Keeping one direction of a positive remainder for a cosine potential between two walls

(a) A particle on 0 < θ < π, with ψ = 0 at both ends, has H = −d²/dθ² + V with V = −cos 2θ (ħ²/2m = 1). E₀ is its lowest energy. Compare V with a solvable potential, then improve that bound by the Cauchy–Schwarz inequality.
(b) As in (a), with V = −2 cos 2θ.

Bounds are rounded outwards (lower ones down, upper ones up). Percentages come from the rounded numbers as printed.

(a) Writing ψ = f(θ) sin θ turns H into −∇² + V on f, where ∇²f = f″ + 2f′ cot θ, with weight sin²θ, and V gains the constant 1. With c = cos θ ∈ [−1, 1] and the constant 1 included, V = 2 − 2c².

Without V, H₀ has the levels n(n + 2), with φ = 1 at energy e₀ = 0 and a gap Δ = 3 above it. The remainder P = V is nonnegative,
  V = 2 − 2c² = 2(1 − c²) ≥ 0
and dropping it gives E₀ ≥ 0.

Keep instead P ≥ |Pφ⟩⟨Pφ|/⟨P⟩ and H₀ ≥ e₀ + Δ(1 − |φ⟩⟨φ|). Their sum exceeds e₀ by at least the lower eigenvalue δ of a 2 × 2 matrix on the span of φ and Pφ, with trace Δ + ⟨P²⟩/⟨P⟩ and determinant Δ⟨P⟩. Averaging over the normalized measure, ⟨cⁿ⁺²⟩/⟨cⁿ⟩ = (n + 1)/(n + 4) and odd moments vanish, so ⟨c²⟩ = 1/4 and ⟨c⁴⟩ = 1/8. Then
  ⟨P⟩ = ⟨−2c² + 2⟩ = −1/2 + 2 = 3/2
  ⟨P²⟩ = ⟨4c⁴ − 8c² + 4⟩ = 1/2 − 2 + 4 = 5/2
  trace = 3 + (5/2)/(3/2) = 14/3 and determinant = 9/2
so E₀ ≥ δ = 7/3 − √((7/3)² − 9/2) = 7/3 − √34/6 > 1.361. From above, φ itself gives E₀ ≤ 3/2 = 1.5.

Take f = 1 + c²/2 − c⁴/4, so that f′ = (c³ − c) sin θ. With ⟨c⁶⟩ = 5/64, ⟨c⁸⟩ = 7/128 and ⟨c¹⁰⟩ = 21/512 as well,
  norm = ⟨c⁸/16 − c⁶/4 − c⁴/4 + c² + 1⟩ = 7/2048 − 5/256 − 1/32 + 1/4 + 1 = 2463/2048
  kinetic = ⟨−c⁸ + 3c⁶ − 3c⁴ + c²⟩ = −7/128 + 15/64 − 3/8 + 1/4 = 7/128
  potential = ⟨−c¹⁰/8 + 5c⁸/8 − 5c⁴/2 + 2⟩ = −21/4096 + 35/1024 − 5/16 + 2 = 7031/4096
and E₀ ≤ (7/128 + 7031/4096)/(2463/2048) = 7255/4926 < 1.473.

So 1.361 ≤ E₀ ≤ 1.473, a gap of 4.5% of the zero-point energy (2.47). Numerically (uncertified) E₀ ≈ 1.4668. On the same scale the lower bounds 0.000 and 1.361 miss it by 59% and 4.3%, and the upper bounds 1.500 and 1.473 by 1.3% and 0.25%. The projection recovers 93% of what dropping P lost.

(b) With c = cos θ ∈ [−1, 1] and the constant 1 included, V = 3 − 4c².

Without V, H₀ has the levels n(n + 2), with φ = 1 at energy e₀ = 0 and a gap Δ = 3 above it. The remainder P = V + 1 is nonnegative,
  V + 1 = 4 − 4c² = 4(1 − c²) ≥ 0
and dropping it gives E₀ ≥ −1.

Averaging over the normalized measure, ⟨cⁿ⁺²⟩/⟨cⁿ⟩ = (n + 1)/(n + 4) and odd moments vanish, so ⟨c²⟩ = 1/4 and ⟨c⁴⟩ = 1/8. Then
  ⟨P⟩ = ⟨−4c² + 4⟩ = −1 + 4 = 3
  ⟨P²⟩ = ⟨16c⁴ − 32c² + 16⟩ = 2 − 8 + 16 = 10
  trace = 3 + 10/3 = 19/3 and determinant = 9
so E₀ ≥ −1 + δ = −1 + 19/6 − √((19/6)² − 9) = 13/6 − √37/6 > 1.15. From above, φ itself gives E₀ ≤ −1 + 3 = 2.

Take f = 1 + c²/2 + c⁴/2, so that f′ = (−2c³ − c) sin θ. With ⟨c⁶⟩ = 5/64, ⟨c⁸⟩ = 7/128 and ⟨c¹⁰⟩ = 21/512 as well,
  norm = ⟨c⁸/4 + c⁶/2 + 5c⁴/4 + c² + 1⟩ = 7/512 + 5/128 + 5/32 + 1/4 + 1 = 747/512
  kinetic = ⟨−4c⁸ + 3c⁴ + c²⟩ = −7/32 + 3/8 + 1/4 = 13/32
  potential = ⟨−c¹⁰ − 5c⁸/4 − 7c⁶/2 − c⁴/4 − c² + 3⟩ = −21/512 − 35/512 − 35/128 − 1/32 − 1/4 + 3 = 299/128
and E₀ ≤ (13/32 + 299/128)/(747/512) = 156/83 < 1.88.

So 1.15 ≤ E₀ ≤ 1.88, a gap of 19% of the zero-point energy (3.86). Numerically (uncertified) E₀ ≈ 1.859. On the same scale the lower bounds −1.00 and 1.15 miss it by 74% and 18%, and the upper bounds 2.00 and 1.88 by 3.7% and 0.54%. The projection recovers 75% of what dropping P lost. Temple's inequality can't use this φ and this gap, because ⟨P⟩ ≥ Δ.